Raising a lower bound with batches of operators: 10 electrons in 8 orbitals of methanediol with its C–O3–H7 angle at 120°

Methanediol (CH₄O₂, SMILES OCO, with its heavy atoms numbered from the left), with its C–O3–H7 angle set to 120°. Bond lengths in Å: O1–C, C–O3 1.39; C–H6 1.10. We keep 10 electrons in 8 localized RHF/6-31G orbitals, and freeze the other 16. Filled in the mean field: 1 = σ(C–O3), 2 = σ(O1–C), 3 = σ(C–H6), 4 = sp(O3), 5 = p(O3). Empty: 6 = σ*(O1–C), 7 = σ*(C–O3), 8 = σ*(C–H6).

Let a_p and b_p remove an up and a down electron from orbital p, and E_pq = a_p†a_q + b_p†b_q. Then H = Σ h_pq E_pq + ½ Σ (pq|rs) (E_pq E_rs − δ_qr E_ps) is defined by these rounded integrals, with h_pq = h_qp and (pq|rs) = (qp|rs) = (rs|pq). Any others are set to zero. That can drop small repulsion integrals, apart from their mean field, which we add to h. With that and the rounding, this H is only a model of the active space. Energies are in millihartree.
h11 = −5661, h22 = −4375, h33 = −4064, h44 = −5084, h55 = −4926, h66 = −3515, h77 = −4397, h88 = −3206, h12 = −80, h13 = −127, h14 = −291, h15 = −13, h16 = 8, h17 = 389, h18 = −25, h23 = −152, h24 = 30, h25 = −66, h26 = 380, h27 = −120, h28 = −51, h34 = 31, h35 = 85, h36 = 51, h37 = −155, h38 = −531, h46 = 38, h47 = 166, h48 = −43, h56 = −137, h58 = −126, h67 = 96, h68 = −75, h78 = −41
(11|11) = 810, (11|22) = 374, (11|33) = 393, (11|44) = 590, (11|55) = 634, (11|66) = 423, (11|77) = 688, (11|88) = 398, (22|22) = 809, (22|33) = 400, (22|44) = 251, (22|55) = 277, (22|66) = 688, (22|77) = 427, (22|88) = 401, (33|33) = 702, (33|44) = 260, (33|55) = 286, (33|66) = 443, (33|77) = 443, (33|88) = 639, (44|44) = 888, (44|55) = 702, (44|66) = 286, (44|77) = 518, (44|88) = 268, (55|55) = 751, (55|66) = 310, (55|77) = 539, (55|88) = 291, (66|66) = 658, (66|77) = 479, (66|88) = 444, (77|77) = 660, (77|88) = 447, (88|88) = 631
(13|13) = 12, (14|14) = 36, (15|15) = 57, (16|16) = 15, (17|17) = 177, (18|18) = 13, (23|23) = 12, (26|26) = 178, (27|27) = 16, (28|28) = 13, (36|36) = 25, (37|37) = 26, (38|38) = 160, (45|45) = 84, (47|47) = 33, (56|56) = 15, (57|57) = 24, (67|67) = 32, (68|68) = 25, (78|78) = 26
(11|13) = 15, (11|14) = 29, (11|17) = −96, (11|25) = 12, (11|26) = −81, (11|27) = 30, (11|35) = −16, (11|36) = 12, (11|37) = 38, (11|38) = 91, (11|47) = −45, (11|56) = 27, (11|58) = 19, (11|67) = −23, (11|68) = 26, (11|78) = 16, (22|15) = 18, (22|16) = −30, (22|17) = 81, (22|23) = 19, (22|25) = −12, (22|26) = 92, (22|36) = −38, (22|37) = −14, (22|38) = 90, (22|46) = 21, (22|47) = −27, (22|56) = −39, (22|67) = −20, (22|68) = −20, (22|78) = −26, (33|13) = 12, (33|15) = −15, (33|17) = 87, (33|18) = 24, (33|23) = 16, (33|26) = −85, (33|27) = −12, (33|28) = 25, (33|47) = −29, (33|48) = −16, (33|56) = −17, (33|58) = −22, (33|67) = 28, (33|68) = −17, (33|78) = 13, (44|14) = 35, (44|16) = 14, (44|17) = −168, (44|18) = −12, (44|26) = −38, (44|27) = 20, (44|37) = 25, (44|38) = 41, (44|46) = −37, (44|48) = 34, (44|56) = 63, (44|58) = 44, (44|67) = −17, (44|68) = 18, (55|14) = 27, (55|16) = 12, (55|17) = −166, (55|26) = −40, (55|27) = 22, (55|37) = 28, (55|38) = 43, (55|46) = −22, (55|48) = 21, (55|56) = 65, (55|58) = 45, (55|67) = −20, (55|68) = 20, (55|78) = 14, (66|16) = −20, (66|17) = 90, (66|23) = 14, (66|26) = 21, (66|36) = −24, (66|38) = 109, (66|46) = 17, (66|47) = −31, (66|56) = −32, (66|78) = −20, (77|13) = 12, (77|14) = 13, (77|17) = −20, (77|26) = −92, (77|27) = 19, (77|37) = 24, (77|38) = 112, (77|47) = −39, (77|56) = 13, (77|68) = 19, (88|17) = 86, (88|18) = 18, (88|26) = −87, (88|28) = 19, (88|47) = −29, (88|48) = −14, (88|56) = −16, (88|58) = −22, (88|67) = 20
(12|67) = −13, (13|37) = 16, (13|78) = 14, (14|17) = −21, (14|47) = −26, (15|45) = 37, (15|57) = −29, (15|67) = −15, (16|17) = −12, (16|67) = 18, (17|26) = −31, (17|38) = 37, (17|46) = 15, (17|48) = −13, (17|56) = −37, (17|58) = −24, (18|37) = 13, (18|78) = 16, (23|36) = −16, (23|68) = −14, (25|26) = −17, (26|38) = −39, (27|67) = −18, (28|36) = −13, (28|68) = −16, (36|68) = 21, (37|78) = 22, (45|46) = 14, (45|57) = −16

E₀ is the lowest energy of this finite-basis H for 10 electrons with total spin 0. ⟨H⟩ is linear in the moments γ_pq = ⟨E_pq⟩ and Γ(pq|rs) = ⟨E_pq E_rs⟩ − δ_qr γ_ps, the spin-free one- and two-electron reduced density matrices (RDMs). As H is real, we can take the state to be real, with γ_pq = γ_qp and Γ(pq|rs) = Γ(rs|pq) = Γ(qp|sr). Minimizing ⟨H⟩ over all values of the moments that meet a chosen set of necessary conditions is a semidefinite program, and gives a lower bound (the variational 2-RDM method, or bootstrap).

Our operators are the excitations E_pq, the triplet excitations M_pq = √6 b_p†a_q, the singlet pairs S_pq = b_q a_p + b_p a_q, the triplet pairs T_pq = √6 a_q a_p, the hole pairs S† and T†, and c_p = √2 a_p and c†. The square roots only clear fractions. Averaging a state over all directions of its spin leaves γ and Γ unchanged, so we always do so, for trial states too. Then γ and Γ determine the averages of our operators' products.

The N-representability conditions that we impose are:
- Sum rules, two for the number of electrons and one for the total spin: Σ γ_pp = 10, Σ_r Γ(pq|rr) = 9γ_pq and Σ_r Γ(pr|rq) = −3γ_pq.
- Box bounds: 0 ≤ γ_pp ≤ 2, 0 ≤ Γ(pp|qq) ≤ 4, and any other γ is within ±1 and Γ within ±2.
- ⟨A†A⟩ ≥ 0 for each single operator A above.
- The square O†O has ⟨O†O⟩ ≥ 0 for every real combination O of the operators in a chosen basis, so that their moment matrix ⟨A†B⟩ is positive semidefinite. It has a block for each type of operator, and the constant 1 counts as type E. Complete blocks give the P (S, T), Q (S†, T†) and G (E, M) conditions.

This H is small enough to diagonalize, so we do that first. To make a trial state, we take the main kets of the exact lowest state, and optimize and round their amplitudes. This trial state, which we don't normalize, gives an upper bound. In its kets, pq creates the singlet pair a_p†b_q† + a_q†b_p†, and pp creates a_p†b_p†.
ψ = 200|11 22 33 44 55⟩ − 18|11 22 44 55 88⟩ − 16|11 33 44 55 66⟩ − 16|22 33 44 55 77⟩ − 3|11 22 33 44 77⟩ − 3|11 22 33 55 77⟩ + 3|11 26 38 44 55⟩ + 3|17 22 33 44 56⟩ − 2|11 22 44 55 66⟩ − 2|11 22 44 55 77⟩ + 2|11 28 36 44 55⟩ + 2|11 44 55 66 88⟩ + 2|13 22 44 55 78⟩ − 2|14 22 33 55 77⟩ + 2|17 22 33 44 58⟩ + 2|17 26 33 44 55⟩ + 2|22 44 55 77 88⟩ − |11 22 33 44 66⟩ − |11 23 44 55 88⟩ − |13 22 44 55 88⟩ − |17 22 33 46 55⟩ + |17 22 33 48 55⟩ − |17 22 38 44 55⟩ + |22 33 44 55 67⟩ − |22 33 44 56 77⟩ + |33 44 55 66 77⟩
Its energy is U ≈ −28047.907, and its correlation energy, counted from its first ket, is 54. The orbitals hold 1.98, 1.99, 1.98, 2.00, 2.00, 0.02, 0.02 and 0.02 electrons, each rounded separately. By the gap we mean U minus the lower bound, and by a gain or loss a rise or fall of the lower bound. We also solve with complete blocks beforehand, and use that bound and E₀ to judge our progress and decide when to stop.

We start with these operators in the basis:
Complete blocks: S†, T†
The bound is then −28517.

For a large molecule, one solve for each operator is too slow, so here we add batches of up to 10. A candidate is an operator or small group that would give its block a negative eigenvalue at the minimizer, and its square is that of the lowest eigenvector. In each round we shortlist up to 80 candidates, by cheap estimates that use ψ. Choices are made before rounding, and ties or very near ties are broken arbitrarily. Gains, losses and computed bounds follow from the rounded gaps, so a very small gain or loss shows as zero. Moments, matrix entries, weights and other diagnostics are each rounded from unrounded values, so they can disagree in the last digits, or show as zero when small. Numbers are computed in floating point unless they are called proved. Proved bounds are rounded outwards, and the windows between them come from the printed numbers, as do percentages. By the minimizer we mean the optimal moments, taken near their analytic centre if they aren't unique.

If a square averages to −v at the minimizer, forcing it up to zero should raise the bound by about kv²/2, where k is its stiffness. A new operator often gains more than that, since it allows other squares too. One extra solve gives the stiffness of every square: 1/k = gᵀ(∇²Φ)⁻¹g, where g is the gradient of that average with respect to the independent moments, and Φ = −μ Σ log det is the interior-point solver's barrier, summed over the blocks and scalar inequalities, at the central path's point with μ = gap/200.

Candidates can overlap, if they push the minimizer the same way. With C_ij = g_iᵀ(∇²Φ)⁻¹g_j, the overlap of two is C_ij/√(C_ii C_jj), and a batch's joint estimate is the maximum of w·v − wᵀCw/2 over weights w ≥ 0. We fill batches in several ways: by violation per operator, by estimate per operator, by whatever adds most to the joint estimate per operator, and by estimate within each of the two most promising blocks, if that gives a full batch that is new. To offset the factors √6, we divide the violations in blocks M, T and T† by 3 before comparing them. We then solve again for each batch and keep the best. The gains of single candidates and pairs are shown only for comparison, and the pairs are mostly those with the lowest and highest overlaps.

The dual solution is a certificate: it writes ⟨H⟩ as the bound plus nonnegative terms, such as weighted squares. A term's slack is its value in ψ, so the slacks add up to the gap and show where the bound, or ψ, falls short. In a tight certificate, an operator's square can therefore have a large weight only if the operator nearly annihilates ψ. A certificate's split into squares isn't unique, so squares that we quote in different places can come from different splits.

Round 1. The gap is 469.
Slack in each block or other part of the certificate, leaving out any that rounds to zero: box bounds 1, single operators 4, S† 310, T† 154.
Terms with most slack, taking at most one from each block: the square of T15† + 0.77 T67† − 0.76 T78† + 0.57 T12† + … with weight 14 has 109; the square of S22† + 0.97 S11† + 0.87 S77† + 0.87 S66† + … with weight 15 has 98.
The candidates in any of the batches:
add | lowest eigenvector of the enlarged matrix | eigenvalue −v | eigenvector's square in ψ | k | kv²/2 | gain
E68, E77 | 0.7 E68 + 0.7 E77 | −1.7 | 0.03 | 52 | 75 | 63
M76, M78 | 0.7 M78 − 0.7 M76 | −5.2 | 0.05 | 8.1 | 110 | 64
M86, M87 | 0.7 M87 − 0.7 M86 | −3.8 | 0.05 | 7.4 | 53 | 28
S66, S77, S88 | 0.6 S66 + 0.6 S77 + 0.5 S88 | −3.7 | 0.03 | 66 | 452 | 67
T36, T37, T38 | 0.7 T36 − 0.6 T38 − 0.4 T37 | −2.8 | 0.03 | 70 | 274 | 100
T67, T68, T78 | 0.7 T78 − 0.6 T67 + 0.4 T68 | −2.8 | <0.01 | 72 | 282 | 97
Some pairs of them:
one | other | overlap | gain from both
E68, E77 | M76, M78 | 0.83 | 64
E68, E77 | T67, T68, T78 | 0.55 | 118
M76, M78 | M86, M87 | −0.03 | 113
The batches:
filled by | candidates | sum of estimates | joint estimate | gain
most violated | S66, S77, S88; M76, M78; E68, E77; M86, M87 | 690 | 578 | 162
highest estimates | S66, S77, S88; T36, T37, T38; T67, T68, T78 | 1008 | 703 | 152
best joint estimate | S66, S77, S88; T67, T68, T78; T36, T37, T38 | 1008 | 703 | 152
We keep E68, E77, M76, M78, M86, M87, S66, S77 and S88.

Round 2. The gap is 307.
Slack by part: box bounds 1, single operators 1, E 1, M 1, S 1, S† 183, T† 119.
The off-diagonal moments that lower the minimizer's energy most, relative to ψ, are γ38 = 0.14 (0.00 in ψ; coefficient −1062 in ⟨H⟩, counting every term with this moment), γ68 = 0.61 (0.00 in ψ; coefficient −150 in ⟨H⟩) and Γ(17|44) = 0.20 (0.00 in ψ; coefficient −336 in ⟨H⟩).
The candidates in any of the batches:
add | eigenvector | −v | in ψ | k | kv²/2 | gain
1 | 0.9 E68 + 0.3 E77 − 0.4 | −0.26 | 0.20 | 210 | 7 | 9
E11 | 0.9 E68 − 0.3 E11 + 0.2 E77 | −0.30 | 0.32 | 130 | 6 | 8
E22 | 0.9 E68 − 0.3 E22 + 0.2 E77 | −0.32 | 0.33 | 140 | 7 | 10
E33 | 0.9 E68 − 0.3 E33 + 0.2 E77 | −0.35 | 0.37 | 130 | 8 | 11
E38 | 0.7 E38 + 0.6 E68 + 0.4 E77 | −0.36 | 0.021 | 150 | 10 | 9
E44 | 0.9 E68 − 0.3 E44 + 0.3 E77 | −0.30 | 0.30 | 130 | 6 | 9
E67 | 0.7 E67 + 0.7 E68 + … | −2.0 | 0.02 | 20 | 40 | 19
E76, E78 | 0.7 E78 − 0.7 E76 + 0.2 E77 − 0.06 E68 | −2.4 | 0.02 | 21 | 60 | 30
E76, E78, E86 | 0.7 E76 − 0.6 E78 + 0.3 E86 − 0.1 E77 + … | −2.8 | 0.02 | 31 | 122 | 54
M66 | 0.7 M66 − 0.5 M87 − 0.5 M78 − 0.2 M86 + … | −2.7 | 0.03 | 6.3 | 23 | 15
M77 | 0.7 M77 + 0.6 M86 + 0.4 M78 + 0.06 M76 + … | −4.0 | 0.03 | 6.5 | 52 | 49
M88 | 0.7 M88 − 0.6 M86 + 0.4 M87 − 0.08 M76 + … | −3.0 | 0.03 | 4.0 | 18 | 31
S17 | 0.7 S17 − 0.7 S77 + 0.2 S66 + 0.1 S88 | −0.48 | 0.017 | 110 | 13 | 19
S38 | 0.7 S88 − 0.7 S38 − 0.1 S77 − 0.1 S66 | −0.72 | 0.017 | 130 | 34 | 49
S67, S78 | 0.7 S78 − 0.6 S67 + 0.3 S66 + 0.07 S88 + … | −1.8 | <0.01 | 11 | 18 | 23
S68 | 0.7 S68 + 0.5 S66 + 0.5 S88 − 0.04 S77 | −0.77 | 0.018 | 48 | 14 | 17
T16, T17, T18 | 0.7 T18 + 0.6 T17 − 0.4 T16 | −2.5 | 0.04 | 49 | 153 | 50
T26, T28 | 0.7 T28 − 0.7 T26 | −1.6 | 0.03 | 32 | 41 | 20
T36, T37, T38 | 0.7 T38 + 0.5 T37 − 0.4 T36 | −2.7 | 0.02 | 54 | 197 | 56
T67, T68, T78 | 0.7 T67 − 0.5 T68 − 0.4 T78 | −2.7 | <0.01 | 60 | 219 | 54
Some pairs of them:
one | other | overlap | gain from both
1 | E22 | 0.98 | 10
1 | E44 | 0.97 | 10
E38 | S67, S78 | −0.05 | 32
E67 | E76, E78 | −0.32 | 55
The batches:
filled by | candidates | sum of estimates | joint estimate | gain
most violated | E67; M77; E76, E78; M88; S67, S78; M66; S68; S38 | 259 | 170 | 90
highest estimates | T67, T68, T78; T36, T37, T38; M77; T16, T17, T18 | 621 | 272 | 66
best joint estimate | T67, T68, T78; T36, T37, T38; T26, T28; S17; S38 | 504 | 306 | 115
block E only | E76, E78, E86; E67; E38; E33; E22; 1; E44; E11 | 206 | 160 | 67
We keep S17, S38, T26, T28, T36, T37, T38, T67, T68 and T78. Since S17 takes an electron from the nearly empty σ*(C–O3), it nearly annihilates ψ, and its square averages to only 0.0058 there. The new certificate has S17 in the square of S17 − 0.57 S77 − 0.28 S38 + 0.11 S88 + …, with weight 66, and its cross terms with S17 supply 29 of the coefficient 32 of Γ(18|78) in ⟨H⟩.

Round 3. The gap is 192.0.
Slack by part: M 1, S 3, S† 117, T 1, T† 70.
Off the diagonal, the energy is lowered most by γ26 = −0.12 (0.00 in ψ; coefficient 760 in ⟨H⟩), Γ(26|38) = 0.61 (0.04 in ψ; coefficient −78 in ⟨H⟩), Γ(17|38) = −0.51 (−0.04 in ψ; coefficient 74 in ⟨H⟩) and Γ(26|77) = 0.17 (0.00 in ψ; coefficient −184 in ⟨H⟩).
The candidates in any of the batches:
add | eigenvector | −v | in ψ | k | kv²/2 | gain
E56 | 0.8 E56 + 0.7 E77 + 0.07 E68 | −0.34 | 0.016 | 71 | 4.1 | 4.1
E58 | 0.7 E68 + 0.7 E58 + … | −0.32 | 0.010 | 51 | 2.6 | 2.8
E67 | 0.7 E67 + 0.6 E77 + 0.2 E68 | −0.48 | 0.022 | 25 | 2.9 | 1.3
E76 | 0.8 E76 + 0.6 E77 − 0.09 E68 | −0.49 | 0.019 | 23 | 2.8 | 0.9
M56 | 0.7 M56 − 0.6 M86 + 0.3 M87 + 0.2 M76 + … | −0.46 | 0.023 | 16 | 1.7 | 2.1
M66 | 0.7 M76 + 0.7 M66 + 0.1 M86 − 0.06 M78 + … | −1.8 | 0.03 | 2.5 | 4.1 | 1.2
M77 | 0.7 M77 − 0.7 M76 + 0.2 M78 + 0.1 M87 + … | −1.8 | 0.03 | 1.8 | 2.9 | 1.0
S11 | 0.7 S77 − 0.5 S17 + 0.3 S66 + 0.1 S11 + … | −0.065 | 0.033 | 680 | 1.4 | 3.3
S18 | 0.7 S88 + 0.7 S18 + 0.2 S66 + 0.2 S17 + … | −0.17 | 0.025 | 100 | 1.4 | 2.6
S22 | 0.9 S66 + 0.3 S77 + 0.2 S88 + 0.2 S22 + … | −0.084 | 0.033 | 450 | 1.6 | 2.4
S26 | 0.7 S26 + 0.7 S66 − 0.09 S88 + 0.07 S17 + … | −0.46 | 0.013 | 160 | 17 | 21.3
S33 | 0.9 S88 + 0.3 S66 + 0.2 S77 + 0.2 S33 + … | −0.11 | 0.036 | 500 | 3.0 | 4.5
S36 | 0.7 S66 − 0.7 S36 + 0.1 S17 + 0.05 S88 + … | −0.20 | 0.020 | 96 | 1.9 | 3.8
S48 | 0.7 S88 − 0.6 S48 + 0.2 S66 + 0.2 S77 + … | −0.17 | 0.028 | 72 | 1.0 | 2.5
S56 | 0.7 S66 − 0.7 S56 + 0.3 S77 − 0.1 S88 + … | −0.30 | 0.021 | 70 | 3.2 | 4.5
S58 | 0.7 S88 − 0.7 S58 − 0.09 S38 + 0.06 S66 + … | −0.25 | 0.026 | 57 | 1.8 | 3.0
S67 | 0.7 S67 − 0.5 S66 + 0.5 S77 − 0.03 S17 + … | −1.6 | 0.01 | 3.2 | 4.1 | 1.4
S78 | 0.7 S78 + 0.4 S88 − 0.4 S66 − 0.3 S77 + … | −0.33 | 0.012 | 2.0 | 0.1 | 0.7
T16 | 0.6 T16 + 0.6 T68 − 0.3 T67 + 0.2 T37 + … | −0.12 | 0.022 | 41 | 0.3 | 0.7
Some pairs of them:
one | other | overlap | gain from both
E67 | S67 | 0.94 | 1.7
M66 | S67 | 0.95 | 1.5
S11 | S58 | 0.03 | 6.3
S58 | S78 | −0.19 | 3.6
The batches:
filled by | candidates | sum of estimates | joint estimate | gain
most violated | S67; M66; M77; E76; E67; S26; E56; S78; E58; S56 | 43.8 | 26 | 38.4
highest estimates | S26; E56; S67; M66; S56; E67; S33; M77; E76; E58 | 46.7 | 29 | 42.8
best joint estimate | S26; E56; S33; M66; S58; S56; S11; M56; S48; T16 | 37.6 | 35 | 53.6
block S only | S26; S67; S56; S33; S36; S58; S22; S18; S11; S48 | 36.4 | 30 | 56.8
We keep S11, S18, S22, S26, S33, S36, S48, S56, S58 and S67. To see why S66 and S22 go together, note that S66|11 33 44 55 66⟩ = S22|11 22 33 44 55⟩. These kets have amplitudes −16 and 200 in ψ, so they cancel in S66 + 0.08 S22. Its square averages to 0.00061 in ψ, against 0.026 for S66 alone. The new certificate has S22 in the square of S66 + 0.86 S26 − 0.27 S56 + 0.16 S22 + …, with weight 50, and its cross terms with S22 supply 31 of the coefficient 178 of Γ(26|26) in ⟨H⟩.

Round 4. The gap is 135.2.
Slack by part: single operators 1, M 1, S 6, S† 62, T† 65.
The candidates in any of the batches:
add | eigenvector | −v | in ψ | k | kv²/2 | gain
E56 | 0.7 E56 + 0.7 E77 + … | −0.27 | 0.017 | 91 | 3.3 | 5.6
E56, E88 | 0.7 E56 − 0.5 E88 + 0.5 E77 + 0.2 E68 | −0.50 | 0.019 | 51 | 6.4 | 9.1
E58 | 0.7 E58 + 0.6 E68 − 0.3 E77 | −0.24 | 0.010 | 73 | 2.1 | 4.3
E76 | 0.7 E68 − 0.7 E76 + … | −0.50 | 0.016 | 8.1 | 1.0 | 0.3
E78 | 0.8 E78 − 0.6 E77 − 0.06 E68 | −0.33 | 0.023 | 20 | 1.1 | 0.5
E87 | 0.8 E87 − 0.6 E77 + … | −0.32 | 0.023 | 19 | 1.0 | 0.4
M56 | 0.7 M56 − 0.6 M86 − 0.2 M76 + 0.2 M87 + … | −0.33 | 0.021 | 22 | 1.2 | 1.4
M67 | 0.7 M67 + 0.7 M86 + 0.08 M78 + 0.07 M76 + … | −1.4 | 0.05 | 0.94 | 0.9 | 0.7
M68 | 0.7 M68 + 0.7 M76 − 0.08 M78 + 0.08 M86 + … | −1.4 | 0.05 | 0.94 | 0.9 | 0.6
M77 | 0.7 M77 + 0.5 M78 + 0.5 M87 − 0.03 M86 + … | −1.8 | 0.03 | 1.1 | 1.8 | 0.6
M88 | 0.7 M88 − 0.5 M78 − 0.5 M87 + 0.1 M86 + … | −2.0 | 0.02 | 1.1 | 2.2 | 0.6
S14 | 0.7 S17 − 0.6 S77 − 0.3 S66 + 0.08 S14 + … | −0.012 | 0.036 | 2200 | 0.2 | 0.8
S16 | 0.7 S16 − 0.6 S66 + 0.3 S67 − 0.2 S26 + … | −0.13 | 0.013 | 130 | 1.1 | 3.0
S25 | 0.7 S26 + 0.7 S66 + 0.1 S25 − 0.1 S56 + … | −0.030 | 0.045 | 1200 | 0.5 | 1.8
S27 | 0.7 S27 + 0.5 S77 − 0.4 S67 + 0.3 S88 + … | −0.10 | 0.019 | 92 | 0.5 | 1.8
S28 | 0.7 S88 + 0.7 S28 − 0.1 S66 − 0.1 S26 + … | −0.16 | 0.015 | 120 | 1.5 | 2.9
S37 | 0.6 S37 + 0.6 S77 − 0.2 S17 + 0.2 S66 + … | −0.077 | 0.022 | 69 | 0.2 | 1.2
S46 | 0.7 S66 + 0.6 S46 + 0.2 S77 + 0.2 S26 + … | −0.16 | 0.016 | 92 | 1.2 | 2.9
S57 | 0.7 S57 − 0.4 S66 + 0.4 S67 + 0.3 S88 + … | −0.34 | 0.012 | 42 | 2.4 | 4.1
S68 | 0.8 S68 − 0.3 S88 + 0.3 S56 + 0.3 S18 + … | −0.49 | 0.007 | 8.4 | 1.0 | 9.9
S78 | 0.7 S78 − 0.4 S66 + 0.4 S88 − 0.4 S77 + … | −1.6 | <0.01 | 2.4 | 3.1 | 3.4
T13 | 0.8 T78 + 0.4 T68 − 0.3 T28 + 0.1 T13 + … | −0.057 | 0.071 | 140 | 0.2 | 0.5
T15 | 0.7 T68 + 0.6 T78 − 0.4 T67 − 0.09 T15 + … | −0.041 | 0.038 | 240 | 0.2 | 0.4
T16 | 0.6 T68 + 0.6 T16 − 0.5 T67 − 0.2 T36 + … | −0.15 | 0.018 | 41 | 0.5 | 0.8
T18 | 0.7 T18 + 0.6 T68 − 0.3 T67 − 0.2 T38 + … | −0.12 | 0.023 | 30 | 0.2 | 0.5
T23 | 0.9 T68 + 0.3 T78 − 0.3 T67 − 0.1 T23 + … | −0.10 | 0.10 | 310 | 1.6 | 1.8
T27 | 0.7 T68 − 0.7 T27 + 0.2 T37 − 0.1 T38 + … | −0.21 | 0.023 | 14 | 0.3 | 0.5
T46 | 0.7 T68 − 0.5 T46 − 0.4 T67 + 0.2 T37 + … | −0.12 | 0.014 | 37 | 0.3 | 0.5
T47 | 0.6 T47 + 0.5 T78 + 0.5 T67 + 0.3 T36 + … | −0.12 | 0.023 | 42 | 0.3 | 0.5
T57 | 0.7 T57 + 0.6 T67 + 0.3 T68 + 0.1 T78 + … | −0.52 | 0.029 | 25 | 3.4 | 5.3
T58 | 0.7 T68 − 0.7 T58 + 0.1 T78 − 0.1 T67 + … | −0.45 | 0.024 | 48 | 4.9 | 6.3
Some pairs of them:
one | other | overlap | gain from both
E56, E88 | S25 | −0.17 | 11.0
E76 | M68 | 1.00 | 0.7
M67 | M68 | 1.00 | 1.4
T23 | T57 | −0.02 | 6.8
The batches:
filled by | candidates | sum of estimates | joint estimate | gain
most violated | S78; M88; M77; E76; S68; M68; M67; S57; E78; E87 | 15.4 | 4.0 | 14.0
highest estimates | T58; T57; E56; S78; S57; E58; M88; M77; T23; S28 | 26.3 | 11 | 18.5
best joint estimate | T58; S78; S46; S28; S25; E56, E88; M56; T23; T47 | 20.7 | 16 | 22.9
block S only | S78; S57; S28; S46; S16; S68; S25; S27; S37; S14 | 11.7 | 7.5 | 22.7
block T only | T58; T57; T23; T16; T27; T47; T46; T13; T15; T18 | 11.9 | 7.2 | 11.8
We keep E56, E88, M56, S25, S28, S46, S78, T23, T47 and T58. The new certificate has E88 in the square of E77 − 0.9 E88 + 0.89 E56 + …, with weight 10, and its cross terms with E88 supply −16 of the coefficient −32 of Γ(56|88) in ⟨H⟩.

Round 5. The gap is 112.3.
Off the diagonal, the energy is lowered most by Γ(26|38) = 0.55 (0.04 in ψ; coefficient −78 in ⟨H⟩), Γ(17|38) = −0.55 (−0.04 in ψ; coefficient 74 in ⟨H⟩) and Γ(44|56) = −0.26 (0.00 in ψ; coefficient 126 in ⟨H⟩).
The candidates in any of the batches:
add | eigenvector | −v | in ψ | k | kv²/2 | gain
E16 | 0.6 E16 + 0.6 E88 − 0.4 E77 − 0.2 E56 + … | −0.089 | 0.018 | 72 | 0.3 | 0.5
E26, E38, E71, E83 | 0.7 E26 − 0.6 E38 − 0.3 E71 + 0.2 E56 + … | −0.39 | 0.23 | 310 | 24 | 39.5
E27 | 0.6 E27 + 0.5 E77 − 0.5 E88 + 0.4 E56 + … | −0.029 | 0.018 | 240 | 0.1 | 0.4
E46 | 0.7 E46 + 0.5 E77 − 0.5 E88 + 0.2 E56 + … | −0.095 | 0.015 | 62 | 0.3 | 0.4
E48 | 0.7 E48 − 0.5 E77 + 0.4 E88 − 0.3 E56 + … | −0.029 | 0.014 | 180 | 0.1 | 0.2
E65 | 0.8 E68 + 0.4 E56 + 0.3 E77 + 0.07 E65 + … | −0.0092 | 0.027 | 470 | <0.1 | 0.2
E66 | 0.7 E68 − 0.5 E66 + 0.5 E77 + 0.4 E56 + … | −0.039 | 0.021 | 130 | 0.1 | 0.7
E67 | 0.7 E67 − 0.5 E56 + 0.3 E88 − 0.3 E77 + … | −0.047 | 0.016 | 130 | 0.1 | 0.3
M16, M66 | 0.7 M66 + 0.6 M16 + 0.3 M86 + 0.2 M56 + … | −0.25 | 0.009 | 26 | 0.8 | 2.2
M58 | 0.7 M58 − 0.5 M87 − 0.4 M76 − 0.3 M56 + … | −0.12 | 0.018 | 13 | 0.1 | 0.3
S13 | 0.7 S78 − 0.4 S28 − 0.3 S38 + 0.1 S13 + … | −0.019 | 0.026 | 540 | 0.1 | 0.4
S14 | 0.7 S77 − 0.4 S17 − 0.3 S67 − 0.09 S14 + … | −0.016 | 0.041 | 720 | 0.1 | 0.8
S15 | 0.5 S67 + 0.5 S78 − 0.4 S36 − 0.09 S15 + … | −0.011 | 0.019 | 380 | <0.1 | 0.2
S16 | 0.7 S16 − 0.6 S66 + 0.2 S67 − 0.2 S26 + … | −0.13 | 0.012 | 170 | 1.4 | 2.9
S27 | 0.7 S27 + 0.5 S77 + 0.4 S78 − 0.2 S67 + … | −0.048 | 0.017 | 140 | 0.2 | 0.6
S35 | 0.6 S88 − 0.5 S38 − 0.5 S36 − 0.09 S35 + … | −0.014 | 0.027 | 1100 | 0.1 | 0.5
S37 | 0.7 S37 + 0.5 S88 + 0.4 S77 + 0.3 S78 + … | −0.10 | 0.018 | 49 | 0.2 | 1.0
S47 | 0.6 S47 − 0.5 S77 + 0.4 S67 − 0.3 S78 + … | −0.035 | 0.016 | 99 | 0.1 | 0.2
S57 | 0.7 S57 − 0.5 S66 + 0.3 S67 + 0.3 S88 + … | −0.087 | 0.013 | 42 | 0.2 | 0.4
S68 | 0.7 S68 + 0.5 S18 − 0.2 S48 − 0.2 S66 + … | −0.20 | 0.008 | 62 | 1.2 | 2.6
T16 | 0.6 T16 + 0.6 T68 − 0.4 T67 − 0.2 T36 + … | −0.12 | 0.052 | 43 | 0.3 | 0.5
Some pairs of them:
one | other | overlap | gain from both
E65 | M16, M66 | −0.14 | 2.4
E65 | S47 | −0.05 | 0.5
E67 | S57 | 0.68 | 0.6
M16, M66 | S68 | 0.71 | 3.2
The batches:
filled by | candidates | sum of estimates | joint estimate | gain
most violated | S68; S16; E26, E38, E71, E83; S37; E46; E16; S57 | 27.6 | 26 | 49.9
highest estimates | E26, E38, E71, E83; S16; S68; M16, M66; T16; E16 | 28.0 | 26 | 47.1
best joint estimate | E26, E38, E71, E83; S68; M58; S16; S14; S37; E65 | 27.0 | 27 | 49.4
block E only | E26, E38, E71, E83; E16; E46; E67; E66; E27; E48 | 25.0 | 25 | 48.0
block S only | S16; S68; S37; S27; S57; S35; S13; S14; S47; S15 | 3.6 | 2.7 | 7.7
We keep E16, E26, E38, E46, E71, E83, S16, S37, S57 and S68.

Round 6. The gap is 62.4.
Terms with most slack: the square of E26 − 0.68 E38 + 0.27 E56 − 0.17 E83 + … with weight 171 has 11; the square of T15† + 0.15 T12† − 0.14 T58† + 0.1 T67† + … with weight 125 has 9; the square of S11† + 0.98 S22† + 0.43 S33† + 0.29 S55† + … with weight 86 has 6.
The candidates in any of the batches:
add | eigenvector | −v | in ψ | k | kv²/2 | gain
E17 | 0.7 E17 − 0.4 E88 + 0.4 E38 − 0.2 E26 + … | −0.10 | 0.034 | 140 | 0.7 | 7.1
E17, E66 | 0.7 E17 + 0.5 E66 − 0.3 E88 + 0.3 E38 + … | −0.21 | 0.042 | 56 | 1.2 | 10.3
E27 | 0.7 E27 − 0.6 E38 + 0.2 E26 + 0.1 E77 + … | −0.041 | 0.013 | 720 | 0.6 | 0.8
E28 | 0.7 E28 + 0.4 E68 + 0.3 E38 − 0.3 E56 + … | −0.033 | 0.020 | 540 | 0.3 | 1.2
E36 | 0.7 E36 + 0.6 E26 − 0.2 E77 + 0.2 E56 + … | −0.020 | 0.024 | 1100 | 0.2 | 1.0
E37 | 0.7 E37 + 0.6 E26 − 0.2 E38 + 0.1 E56 + … | −0.034 | 0.025 | 860 | 0.5 | 0.8
E47 | 0.7 E47 + 0.5 E88 − 0.3 E77 + 0.2 E68 + … | −0.083 | 0.018 | 59 | 0.2 | 1.0
E48 | 0.8 E48 + 0.4 E26 + 0.3 E56 − 0.3 E77 + … | −0.039 | 0.036 | 410 | 0.3 | 1.0
E55 | 0.7 E56 + 0.5 E26 − 0.4 E46 + 0.07 E55 + … | −0.018 | 0.064 | 1900 | 0.3 | 1.4
E58 | 0.8 E58 − 0.3 E77 + 0.3 E56 − 0.3 E38 + … | −0.067 | 0.064 | 240 | 0.5 | 2.2
E62 | 0.8 E26 − 0.6 E38 + 0.2 E62 − 0.1 E83 + … | −0.052 | 0.037 | 3800 | 5.1 | 10.0
E66 | 0.7 E38 + 0.5 E66 − 0.3 E56 + 0.2 E46 + … | −0.047 | 0.046 | 740 | 0.8 | 1.9
E76 | 0.6 E76 − 0.6 E16 + 0.5 E46 − 0.1 E26 + … | −0.11 | 0.012 | 67 | 0.4 | 0.6
E86 | 0.6 E86 − 0.5 E56 + 0.4 E16 − 0.3 E26 + … | −0.058 | 0.016 | 120 | 0.2 | 0.5
E87 | 0.7 E26 − 0.7 E87 − 0.08 E88 − 0.07 E83 + … | −0.12 | 0.023 | 30 | 0.2 | 0.2
M26, M77 | 0.9 M77 + 0.4 M26 + 0.2 M56 + 0.1 M78 + … | −0.044 | 0.015 | 120 | 0.1 | 0.4
S23 | 0.9 S68 + 0.3 S66 + 0.3 S88 − 0.1 S23 + … | −0.032 | 0.027 | 850 | 0.4 | 0.9
S27 | 0.7 S27 − 0.5 S68 + 0.3 S66 − 0.3 S67 + … | −0.082 | 0.011 | 58 | 0.2 | 1.0
T16 | 0.8 T67 − 0.6 T16 − 0.2 T68 − 0.08 T28 + … | −0.20 | 0.019 | 31 | 0.6 | 0.6
Some pairs of them:
one | other | overlap | gain from both
E17, E66 | S23 | −0.05 | 11.0
E17, E66 | T16 | 0.89 | 10.4
E66 | S23 | −0.13 | 2.7
E76 | T16 | 0.75 | 0.9
The batches:
filled by | candidates | sum of estimates | joint estimate | gain
most violated | E87; E76; E17, E66; E47; S27; E58; T16; E86; E62 | 8.6 | 7.1 | 25.3
highest estimates | E62; E66; E17; E27; T16; E58; E37; E76; S23; E48 | 9.9 | 8.1 | 26.6
best joint estimate | E62; E17; E58; E36; S23; E27; E48; E37; M26, M77 | 8.4 | 8.5 | 25.6
block E only | E62; E66; E17; E27; E58; E37; E76; E48; E55; E28 | 9.5 | 7.8 | 30.1
We keep E17, E27, E28, E37, E48, E55, E58, E62, E66 and E76.

Round 7. The gap is 32.3.
Slack by part: single operators 0.2, E 8.3, M 0.4, S 2.3, S† 12.5, T 0.2, T† 8.4.
Terms with most slack: the square of E17 − 0.42 E26 − 0.35 E56 + 0.26 E38 + … with weight 244 has 6; the square of S33† + 0.96 S22† + 0.85 S11† − 0.78 S23† + … with weight 33 has 3.2.
Off the diagonal, the energy is lowered most by Γ(17|55) = 0.04 (0.00 in ψ; coefficient −332 in ⟨H⟩), Γ(44|56) = −0.10 (0.00 in ψ; coefficient 126 in ⟨H⟩), Γ(17|56) = 0.22 (0.06 in ψ; coefficient −74 in ⟨H⟩) and Γ(38|38) = −0.24 (−0.18 in ψ; coefficient 160 in ⟨H⟩).
The candidates in any of the batches:
add | eigenvector | −v | in ψ | k | kv²/2 | gain
1 | 0.4 E17 + 0.3 E38 − 0.3 E55 + 0.6 + … | −0.016 | 0.0085 | 9100 | 1.2 | 4.6
E11 | 0.5 E38 − 0.4 E55 + 0.4 E11 − 0.4 E26 + … | −0.025 | 0.012 | 1800 | 0.6 | 2.5
E15 | 0.7 E15 − 0.4 E16 − 0.3 E76 + 0.3 E26 + … | −0.019 | 0.0094 | 1700 | 0.3 | 1.1
E22 | 0.4 E17 − 0.4 E55 + 0.4 E22 − 0.4 E37 + … | −0.031 | 0.010 | 2600 | 1.2 | 3.3
E23 | 0.6 E23 − 0.5 E68 − 0.4 E17 + 0.3 E27 + … | −0.019 | 0.0090 | 1600 | 0.3 | 0.9
E33 | 0.4 E17 − 0.4 E55 + 0.4 E33 − 0.3 E27 + … | −0.036 | 0.012 | 2100 | 1.4 | 3.9
E36 | 0.7 E36 − 0.5 E17 + 0.3 E16 − 0.3 E77 + … | −0.029 | 0.010 | 800 | 0.3 | 0.9
E47 | 0.7 E47 − 0.4 E77 − 0.4 E68 + 0.3 E66 + … | −0.029 | 0.012 | 110 | <0.1 | 0.5
E51 | 0.7 E51 + 0.5 E37 − 0.3 E38 + 0.3 E68 + … | −0.029 | 0.0038 | 860 | 0.4 | 1.2
E57 | 0.7 E57 − 0.4 E37 + 0.3 E27 − 0.3 E28 + … | −0.035 | 0.0026 | 450 | 0.3 | 1.2
E65 | 0.9 E17 − 0.3 E38 − 0.2 E56 − 0.1 E65 + … | −0.027 | 0.024 | 3700 | 1.3 | 4.4
E67 | 0.7 E67 + 0.4 E26 − 0.3 E28 − 0.3 E27 + … | −0.058 | 0.0084 | 68 | 0.1 | 1.0
E74 | 0.6 E17 − 0.4 E26 + 0.3 E38 − 0.04 E74 + … | −0.0023 | 0.018 | 11000 | <0.1 | 0.3
E85 | 0.8 E17 + 0.4 E26 − 0.2 E37 − 0.08 E85 + … | −0.012 | 0.015 | 4700 | 0.3 | 1.7
E86 | 0.7 E17 + 0.7 E86 − 0.1 E56 + 0.1 E76 + … | −0.037 | 0.012 | 120 | 0.1 | 0.3
S13 | 0.8 S78 − 0.3 S77 + 0.3 S48 + 0.1 S13 + … | −0.016 | 0.018 | 1500 | 0.2 | 0.5
S23 | 0.8 S68 + 0.4 S88 + 0.3 S66 − 0.1 S23 + … | −0.022 | 0.017 | 1300 | 0.3 | 0.7
S27 | 0.7 S27 + 0.5 S66 − 0.4 S68 − 0.2 S67 + … | −0.082 | 0.010 | 41 | 0.1 | 0.8
Some pairs of them:
one | other | overlap | gain from both
1 | E11 | 0.83 | 5.5
1 | E22 | 0.81 | 5.3
E11 | E74 | −0.15 | 2.8
E65 | S23 | 0.00 | 5.1
The batches:
filled by | candidates | sum of estimates | joint estimate | gain
most violated | S27; E67; E86; E33; E57; E22; E51; E47; E36; E65 | 5.2 | 3.5 | 11.5
highest estimates | E33; E65; E22; 1; E11; E51; E85; E36; S23; E15 | 7.3 | 4.0 | 13.2
best joint estimate | E33; E65; S23; E22; E36; E23; S13; E15; E74; E85 | 5.6 | 4.5 | 12.5
block E only | E33; E65; E22; 1; E11; E51; E85; E36; E15; E23 | 7.3 | 3.8 | 13.0
We keep the constant, E11, E15, E22, E33, E36, E51, E65, E85 and S23. The sum E22 + E66 counts the electrons in σ(O1–C) and σ*(O1–C) together, and that number fluctuates much less than its parts: its variance is 0.0016 in ψ, against 0.026 for E22 alone. The new certificate has E22 in the square of E17 + 0.55 E22 + 0.5 E66 − 1.97 + …, with weight 256.

Round 8. The gap is 19.11.
Terms with most slack: the square of S22† + 0.98 S11† − 0.96 S13† + 0.95 S33† + … with weight 32 has 2.1; the square of E17 − 0.55 E26 + 0.39 E33 − 1.81 + … with weight 290 has 2.1; the square of S36 − 0.77 S66 − 0.57 S38 − 0.44 S37 + … with weight 27 has 0.8.
The candidates in any of the batches:
add | eigenvector | −v | in ψ | k | kv²/2 | gain
E12 | 0.6 E12 − 0.4 E76 − 0.3 E37 + 0.3 E16 + … | −0.0061 | 0.0094 | 2500 | 0.05 | 0.15
E13 | 0.6 E16 − 0.5 E13 − 0.4 E26 − 0.3 E46 + … | −0.0058 | 0.0073 | 2600 | 0.04 | 0.14
E23 | 0.7 E23 − 0.5 E17 + 0.4 E27 − 0.3 E68 + … | −0.0092 | 0.0062 | 1700 | 0.07 | 0.10
E47 | 0.7 E47 − 0.4 E77 − 0.3 E68 + 0.2 E88 + … | −0.017 | 0.0067 | 210 | 0.03 | 0.35
E52 | 0.6 E52 − 0.4 E38 + 0.3 E88 − 0.3 E77 + … | −0.0040 | 0.0028 | 4200 | 0.03 | 0.19
E57 | 0.7 E57 − 0.4 E38 − 0.3 E16 − 0.2 E26 + … | −0.010 | 0.0027 | 1200 | 0.06 | 0.27
E61 | 0.5 E38 − 0.4 E26 + 0.4 E27 + 0.04 E61 + … | −0.0033 | 0.0056 | 10000 | 0.05 | 0.31
E63 | 0.7 E28 − 0.5 E36 − 0.3 E48 − 0.07 E63 + … | −0.0070 | 0.0092 | 4800 | 0.12 | 0.26
E64 | 0.8 E17 − 0.5 E38 + 0.2 E26 + 0.04 E64 + … | −0.0026 | 0.0029 | 24000 | 0.08 | 0.44
E67 | 0.7 E67 − 0.5 E28 + 0.4 E26 − 0.1 E27 + … | −0.064 | 0.0074 | 16 | 0.03 | 0.48
E78 | 0.7 E78 + 0.4 E48 − 0.4 E28 + 0.2 E46 + … | −0.015 | 0.010 | 320 | 0.04 | 0.26
E81 | 0.8 E37 + 0.4 E26 − 0.2 E22 + 0.07 E81 + … | −0.0082 | 0.014 | 2900 | 0.10 | 0.27
E82 | 0.8 E36 + 0.3 E16 + 0.2 E38 − 0.07 E82 + … | −0.0084 | 0.013 | 3100 | 0.11 | 0.34
E84 | 0.7 E17 − 0.4 E36 + 0.4 E26 − 0.04 E84 + … | −0.0025 | 0.0046 | 13000 | 0.04 | 0.31
E87 | 0.7 E87 + 0.6 E26 + 0.3 E46 + 0.2 E27 + … | −0.021 | 0.010 | 16 | <0.01 | 0.22
M11, M77 | 0.7 M77 + 0.7 M11 − 0.1 M87 − 0.1 M56 + … | −0.025 | 0.0030 | 1100 | 0.34 | 0.77
M22 | 0.7 M22 − 0.4 M78 − 0.4 M87 + 0.4 M56 + … | −0.0054 | 0.017 | 760 | 0.01 | 0.08
M26 | 0.7 M87 + 0.6 M26 + 0.2 M78 − 0.04 M86 + … | −0.068 | 0.043 | 6.7 | 0.02 | 0.02
M26, M62, M67 | 0.7 M26 − 0.5 M67 + 0.4 M87 − 0.07 M62 + … | −0.15 | 0.023 | 8.6 | 0.10 | 0.44
M46 | 0.7 M46 + 0.5 M78 + 0.4 M87 − 0.3 M76 + … | −0.023 | 0.022 | 41 | 0.01 | 0.03
M47, M88 | 0.7 M88 − 0.6 M47 − 0.1 M78 − 0.08 M56 + … | −0.021 | 0.0049 | 260 | 0.06 | 0.11
M66 | 0.6 M87 + 0.5 M66 + 0.5 M78 + 0.3 M56 + … | −0.0078 | 0.030 | 300 | 0.01 | 0.03
S13 | 0.8 S78 + 0.3 S48 − 0.3 S77 + 0.09 S13 + … | −0.015 | 0.013 | 1800 | 0.20 | 0.40
S27 | 0.7 S27 + 0.6 S66 − 0.3 S68 + 0.09 S77 + … | −0.083 | 0.010 | 31 | 0.11 | 0.19
S47 | 0.8 S77 − 0.6 S47 + 0.1 S88 + 0.08 S11 + … | −0.019 | 0.010 | 310 | 0.06 | 0.16
T27 | 0.7 T68 + 0.6 T27 + 0.2 T47 + 0.1 T67 + … | −0.049 | 0.024 | 3.1 | <0.01 | 0.00
Some pairs of them:
one | other | overlap | gain from both
E23 | M26 | −0.25 | 0.14
E52 | E78 | 0.00 | 0.46
E67 | T27 | 0.94 | 0.49
E87 | T27 | 0.95 | 0.22
The batches:
filled by | candidates | sum of estimates | joint estimate | gain
most violated | S27; E67; M26; E87; S47; E47; T27; E78; S13; E57 | 0.55 | 0.41 | 1.77
highest estimates | S13; M11, M77; E63; E82; S27; E81; E64; E23; E57 | 1.19 | 1.1 | 3.27
best joint estimate | S13; M11, M77; E63; E23; S27; E81; E64; S47; E52 | 1.11 | 1.2 | 2.91
block M only | M11, M77; M26, M62, M67; M47, M88; M22; M46; M66 | 0.53 | 0.53 | 2.06
block E only | E63; E82; E81; E64; E23; E57; E61; E12; E13; E84 | 0.72 | 0.50 | 2.74
We keep E23, E57, E63, E64, E81, E82, M11, M77, S13 and S27.

With 79 operators added, the bound is −28063.75 and the gap is 15.84. We stop here to keep the program small.

To judge what completing one block would gain, we can add up kv²/2 over the negative eigenvectors that it would have at the last minimizer:
block | lowest eigenvalue | Σ kv²/2 | gain
E | −0.040 | 0.53 | 3.86
M | −0.10 | 1.7 | 6.55
S | −0.026 | 0.19 | 1.06
T | −0.052 | 0.04 | 0.17
Completing every block, which gives all of P, Q and G, would leave a gap of 5.92. Adding the T1 and T2 conditions as well, ⟨O†O + OO†⟩ ≥ 0 for every cubic O, would leave 1.705.

Call an orbital full if it holds over 1.5 electrons in ψ, empty if under 0.5, and otherwise half-full. This is what the bound loses when a whole class of operators is taken out of the basis, leaving aside the constant and any linear operators:
block | takes electrons from | puts them into | operators | loss
E | full | full | 7 | 5.14
E | empty | full | 13 | 88.3
E | full | empty | 9 | 84.5
E | empty | empty | 5 | 4.85
M | full | full | 1 | 0.62
M | empty | full | 1 | 0.02
M | empty | empty | 5 | 0.77
S | full, full | – | 6 | 3.13
S | empty, full | – | 14 | 15.9
S | empty, empty | – | 6 | 74.0
S† | – | full, full | 15 | 1746
S† | – | empty, full | 15 | 698
S† | – | empty, empty | 6 | 126.0
T | full, full | – | 1 | 0.00
T | empty, full | – | 7 | 0.01
T | empty, empty | – | 3 | 0.01
T† | – | full, full | 10 | 360
T† | – | empty, full | 15 | 281.1
T† | – | empty, empty | 3 | 1.45

The sum-of-squares certificate for the conditions that we chose, rounded to rational numbers and verified in exact arithmetic, proves E₀ ≥ −28063.75. These are some of its main squares:
weight | operator | slack
460 | E17 + 0.33 E66 + 0.33 E22 − 1.45 + … | 1.1
399 | E26 − 0.16 E38 + 0.12 E22 + 0.11 E66 + … | 0.7
282 | E38 + 0.14 E22 + 0.14 E66 − 0.39 + … | 0.4
200 | S22† + 0.29 S26† + 0.1 S66† − 0.04 S56† + … | 0.4
163 | S33† − 0.2 S38† + 0.11 S88† + 0.1 S13† + … | 0.4
52 | S88 − 0.51 S38 + 0.26 S77 + 0.22 S18 + … | 0.3
The sum E22 + E66 counts the electrons in σ(O1–C) and σ*(O1–C) together, and that number fluctuates much less than its parts: its variance is 0.0016 in ψ, against 0.028 for E66 alone.

With the trial state, we have proved −28063.75 ≤ E₀ ≤ −28047.90, a window of 15.85, or 29% of ψ's correlation energy. Our earlier diagonalization gave E₀ ≈ −28049.55, so the lower bound is off by 14.20 and the upper by 1.65.